H in a slab of width 8.8, m = 1: a two-sided bound from Temple's inequality, and the terms that raise the lower bound

An electron moves at distance r from a nucleus of charge 1 fixed at the origin. A hard wall confines it to −0.8 ≤ z ≤ 8. E is the lowest level with angular momentum 1 about the z axis. In atomic units
  H = −∇²/2 + V, with V = −1/r.
The task is to bound E from both sides, without a basis set. Proved bounds are rounded outwards at each step, starting from unrounded values. The window and the final percentages come from the printed energies, and a number after “at most” is rounded up.

The configurations are |z| ≤ r with −0.8 ≤ z ≤ 8. The lowest state is unique and has no nodes beyond those that its symmetry forces, so it is χ times a function of r and z, where χ = x + iy. As ∇²χ = 0, ∇²(χf) = χΔf, where Δf = ∇²f + 2∇χ·∇f/χ. Then
  |∇r|² = 1, |∇z|² = 1, ∇r·∇z = z/r, Δr = 4/r, Δz = 0.

Let E₁ be the next level among states of this form, or the start of their continuum if there is none. On these states (H − E)(H − E₁) ≥ 0, as no level lies between. For a trial state with mean ⟨H⟩ < E₁ and variance σ² = ⟨H²⟩ − ⟨H⟩², that gives
  ⟨H⟩ − σ²/(E₁ − ⟨H⟩) ≤ E ≤ ⟨H⟩ (Temple's inequality).
E₁ may be replaced by a proved lower bound that is still above ⟨H⟩, but not by a variational estimate, which is too high. So first bound E₁ from below.

Share the kinetic energy between K = −κ∇²/2 − 1/r and L = −η²∇²/2, with κ + η² = 1.
Take K first, without the wall. This is hydrogen-like, with levels −1/(2κn²), and among all states with this angular momentum about the axis there is one with n = 2 below those with n = 3. So its two lowest levels are at least K₀ = −1/(8κ) and K₁ = −1/(18κ).
Now take L. Motion along the walls is free, so the spectrum is continuous from its lowest point, and motion between them costs at least η²π²/154.88, where π² > 9.86. So its two lowest levels are at least L₀ = 0.06366η² and L₁ = 0.06366η².
By Weyl's inequality, E₁ is at least K₁ + L₀ and at least K₀ + L₁. Scan η from 0 to 0.95 in steps of 0.05. Some of the results, including the best, are:
  η | K₁ + L₀ | K₀ + L₁
  0 | −0.0556 | −0.1250
  0.3 | −0.0554 | −0.1317
  0.6 | −0.0639 | −0.1724
  0.9 | −0.2409 | −0.6064
  0.25 | −0.0553 | −0.1294
The best is η = 0.25, which proves E₁ ≥ −0.0553.

Another way is to use 1/r ≤ 1/ρ, where ρ is the distance from the axis. The motions along and across the axis then separate. Across it, there is a two-dimensional hydrogen-like atom, with levels −1/(2n²), and with this angular momentum the lowest two have n = 3/2 and 5/2, and are −2/9 and −2/25. Along it, the levels between the walls are at least j²π²/154.88, and as π² > 9.86, those with j = 1 and 2 are at least 0.06366 and 0.2546. Exciting one or the other gives at least −0.0164 or 0.0323, which proves E₁ ≥ −0.0164.

The better of these is E₁ ≥ −0.0164. Now take ψ = χwP exp(−S), where w = 6.4 + 7.2z − z² vanishes on the wall. For any function g,
  H(χg exp(−S)) = χ(Wg + ∇S·∇g − Δg/2) exp(−S), with W = V + ΔS/2 − |∇S|²/2.
The variance is the mean square of Hψ/ψ − ⟨H⟩, the deviation of the local energy. Each round shows how much of it lies in a few regions, but chooses its term by scanning a fixed list of 16 terms for P and 3 for S, with S limited to three terms in all. A constant in a denominator is tried at two values, and the better is used. Terms are ranked by the lower bound that they give. The best term, one of the next four, the one with the lowest ⟨H⟩ and a few drawn at random are shortlisted and optimized more thoroughly, and the best of them is kept. A large variational calculation, which is no part of the proof, is done first to set the regions and the constants, to measure gains and to judge when to stop.
The tables below are only computed. Those of the shortlists use unrounded values, and leave out near-ties with the best. For each state that is kept, P is optimized again after S is rounded, and ⟨H⟩ and σ² are enclosed by quadrature with rigorous error bounds.

Start with S = 0.34r and P = 1.
Then ⟨H⟩ ≈ −0.04131 and σ² ≤ 0.00127. Temple's correction is at most 0.00127/0.0249 ≤ 0.0511, which proves −0.0925 ≤ E ≤ −0.0413.

Round 1. Of four regions, which may overlap, those with the most variance are:
  region | probability | share of σ² | mean deviation there
  r > 10 | 16% | 17% | 0.010
  z < 0.92 | 11% | 41% | 0.047
  z > 5.5 | 5% | 27% | −0.066
With all the parameters optimized again for each shortlisted term:
  term | its coefficient | ⟨H⟩ | σ² | lower bound
  z² in P | 0.025 | −0.04709 | 3.50×10⁻⁴ | −0.0585
  z³/r in P | 0.025 | −0.04664 | 4.98×10⁻⁴ | −0.0631
  z in S | −0.087 | −0.04506 | 3.43×10⁻⁴ | −0.0570
  z²/(10 + r) in P | 0.40 | −0.04706 | 3.89×10⁻⁴ | −0.0597
Keep z in S, although z² in P gives a lower ⟨H⟩. Rounded, S = 0.35r − 0.09z and P = 1.
Then ⟨H⟩ ≈ −0.04521 and σ² ≤ 3.42×10⁻⁴. Temple's correction is at most 3.42×10⁻⁴/0.0288 ≤ 0.0119, which proves −0.0572 ≤ E ≤ −0.0452.

Round 2. Of four regions, which may overlap, those with the most variance are:
  region | probability | share of σ² | mean deviation there
  r < 3.4 | 5% | 40% | −0.031
  z < 0.92 | 7% | 43% | −0.019
  z > 5.5 | 8% | 31% | −0.013
With all the parameters optimized again for each shortlisted term:
  term | its coefficient | ⟨H⟩ | σ² | lower bound
  z/(3 + r) in P | −0.35 | −0.04563 | 2.88×10⁻⁴ | −0.0555
  z² in S | −0.0086 | −0.04709 | 1.47×10⁻⁴ | −0.0519
  z³/r in P | 0.011 | −0.04706 | 1.45×10⁻⁴ | −0.0518
  z² in P | 0.012 | −0.04708 | 1.48×10⁻⁴ | −0.0519
  z³ in P | 0.00089 | −0.04678 | 1.96×10⁻⁴ | −0.0532
Keep z³/r in P, although z² in S gives a lower ⟨H⟩. Rounded, S = 0.39r − 0.06z and P = 1 + 0.012z³/r.
Then ⟨H⟩ ≈ −0.047104 and σ² ≤ 1.46×10⁻⁴. Temple's correction is at most 1.46×10⁻⁴/0.0307 ≤ 0.00476, which proves −0.05187 ≤ E ≤ −0.04710.

Round 3. Of four regions, which may overlap, those with the most variance are:
  region | probability | share of σ² | mean deviation there
  r < 3.4 | 7% | 55% | −0.008
  z < 0.92 | 8% | 67% | 0.004
  z > 5.5 | 8% | 22% | 0.002
With all the parameters optimized again for each shortlisted term:
  term | its coefficient | ⟨H⟩ | σ² | lower bound
  z²/(10 + r) in P | 0.088 | −0.04713 | 1.34×10⁻⁴ | −0.0515
  z² in S | −0.0041 | −0.04715 | 1.33×10⁻⁴ | −0.0515
  z² in P | 0.0059 | −0.04714 | 1.34×10⁻⁴ | −0.0515
  z/(3 + r) in P | −0.33 | −0.04719 | 1.07×10⁻⁴ | −0.0507
Keep z/(3 + r) in P. Rounded, S = 0.41r − 0.11z and P = 1 + 0.008z³/r − 0.35z/(3 + r).
Then ⟨H⟩ ≈ −0.047236 and σ² ≤ 1.07×10⁻⁴. Temple's correction is at most 1.07×10⁻⁴/0.0308 ≤ 0.00348, which proves −0.05072 ≤ E ≤ −0.04723.

Round 4. Of four regions, which may overlap, those with the most variance are:
  region | probability | share of σ² | mean deviation there
  r < 3.4 | 8% | 51% | −0.001
  z < 0.92 | 8% | 59% | 0.005
  z > 5.5 | 8% | 29% | 0.003
With all the parameters optimized again for each shortlisted term:
  term | its coefficient | ⟨H⟩ | σ² | lower bound
  z²/(3 + r) in P | 0.074 | −0.047300 | 7.34×10⁻⁵ | −0.04968
  rz in P | no gain (meaning under about 1% of what is left to gain)
  r² in S | 0.0016 | −0.047299 | 9.85×10⁻⁵ | −0.05049
  z² in S | −0.0014 | −0.047200 | 1.05×10⁻⁴ | −0.05062
  z²/r in P | 0.047 | −0.047298 | 6.53×10⁻⁵ | −0.04941
  r²z² in P | −0.000020 | −0.047249 | 8.75×10⁻⁵ | −0.05008
Keep z²/r in P, although z²/(3 + r) in P gives a lower ⟨H⟩. Rounded, S = 0.42r − 0.14z and P = 1 + 0.002z³/r − 0.66z/(3 + r) + 0.05z²/r.
Then ⟨H⟩ ≈ −0.047277 and σ² ≤ 6.73×10⁻⁵. Temple's correction is at most 6.73×10⁻⁵/0.0308 ≤ 0.00219, which proves −0.04947 ≤ E ≤ −0.04727.

Round 5. Of four regions, which may overlap, those with the most variance are:
  region | probability | share of σ² | mean deviation there
  r > 10 | 10% | 36% | 0.006
  z < 0.92 | 8% | 30% | 0.003
  z > 5.5 | 8% | 57% | 0.005
With all the parameters optimized again for each shortlisted term:
  term | its coefficient | ⟨H⟩ | σ² | lower bound
  r in P | −0.042 | −0.047306 | 5.03×10⁻⁵ | −0.04893
  rz in P | −0.0034 | −0.047373 | 4.55×10⁻⁵ | −0.04884
  z in P | −0.068 | −0.047307 | 5.82×10⁻⁵ | −0.04919
  r²z² in P | −0.000014 | −0.047338 | 5.37×10⁻⁵ | −0.04907
Keep rz in P. Rounded, S = 0.42r − 0.2z and P = 1 + 0.002z³/r − 0.94z/(3 + r) + 0.06z²/r − 0.0036rz.
Then ⟨H⟩ ≈ −0.047375 and σ² ≤ 4.60×10⁻⁵. Temple's correction is at most 4.60×10⁻⁵/0.0309 ≤ 0.00149, which proves −0.04887 ≤ E ≤ −0.04737.

Round 6. Of four regions, which may overlap, those with the most variance are:
  region | probability | share of σ² | mean deviation there
  r < 3.4 | 8% | 50% | −0.004
  z < 0.92 | 8% | 52% | 0.004
  z > 5.5 | 8% | 24% | 0.001
With all the parameters optimized again for each shortlisted term:
  term | its coefficient | ⟨H⟩ | σ² | lower bound
  r in P | −0.024 | −0.047378 | 4.22×10⁻⁵ | −0.04874
  z² in S | −0.0060 | −0.047382 | 3.48×10⁻⁵ | −0.04851
  rz² in P | 0.00021 | −0.047380 | 4.27×10⁻⁵ | −0.04876
  z²/(10 + r) in P | no gain
  z² in P | 0.0049 | −0.047378 | 4.17×10⁻⁵ | −0.04872
  z⁴ in P | 0.000027 | −0.047384 | 3.66×10⁻⁵ | −0.04857
Keep z² in S, although z⁴ in P gives a lower ⟨H⟩. Rounded, S = 0.423r − 0.18z − 0.006z² and P = 1 + 0.0013z³/r − 0.8z/(3 + r) + 0.04z²/r − 0.004rz.
Then ⟨H⟩ ≈ −0.047383 and σ² ≤ 3.55×10⁻⁵. Temple's correction is at most 3.55×10⁻⁵/0.0309 ≤ 0.00115, which proves −0.04854 ≤ E ≤ −0.04738.

Round 7. Of four regions, which may overlap, those with the most variance are:
  region | probability | share of σ² | mean deviation there
  r < 3.4 | 8% | 60% | −0.001
  z < 0.92 | 8% | 64% | 0.005
  z > 5.5 | 8% | 23% | 0.003
With all the parameters optimized again for each shortlisted term:
  term | its coefficient | ⟨H⟩ | σ² | lower bound
  z⁴ in P | 0.000027 | −0.047383 | 2.49×10⁻⁵ | −0.04819
  z³ in P | 0.00045 | −0.047376 | 2.64×10⁻⁵ | −0.04823
  z² in P | no gain
  r in P | no gain
  z²/(3 + r) in P | −0.070 | −0.047384 | 3.11×10⁻⁵ | −0.04839
Keep z⁴ in P, although z²/(3 + r) in P gives a lower ⟨H⟩. Rounded, S = 0.427r − 0.2z − 0.008z² and P = 1 − 0.0022z³/r − 0.92z/(3 + r) + 0.058z²/r − 0.0051rz + 0.000027z⁴.
Then ⟨H⟩ ≈ −0.0473798 and σ² ≤ 2.53×10⁻⁵. Temple's correction is at most 2.53×10⁻⁵/0.0309 ≤ 8.19×10⁻⁴, which proves −0.048199 ≤ E ≤ −0.047379.
In one more round, the best term closes less than a fifth of the gap from the last table's best bound to the large calculation's E, so stop here.

The best of these bounds are −0.048199 ≤ E ≤ −0.04738. The window is 8.2×10⁻⁴ wide. The large variational calculation gives E ≈ −0.047406 and E₁ ≤ 0.011 (computed). So 97% of the window lies below E, and a better bound on E₁ could cut Temple's correction by at most 47%.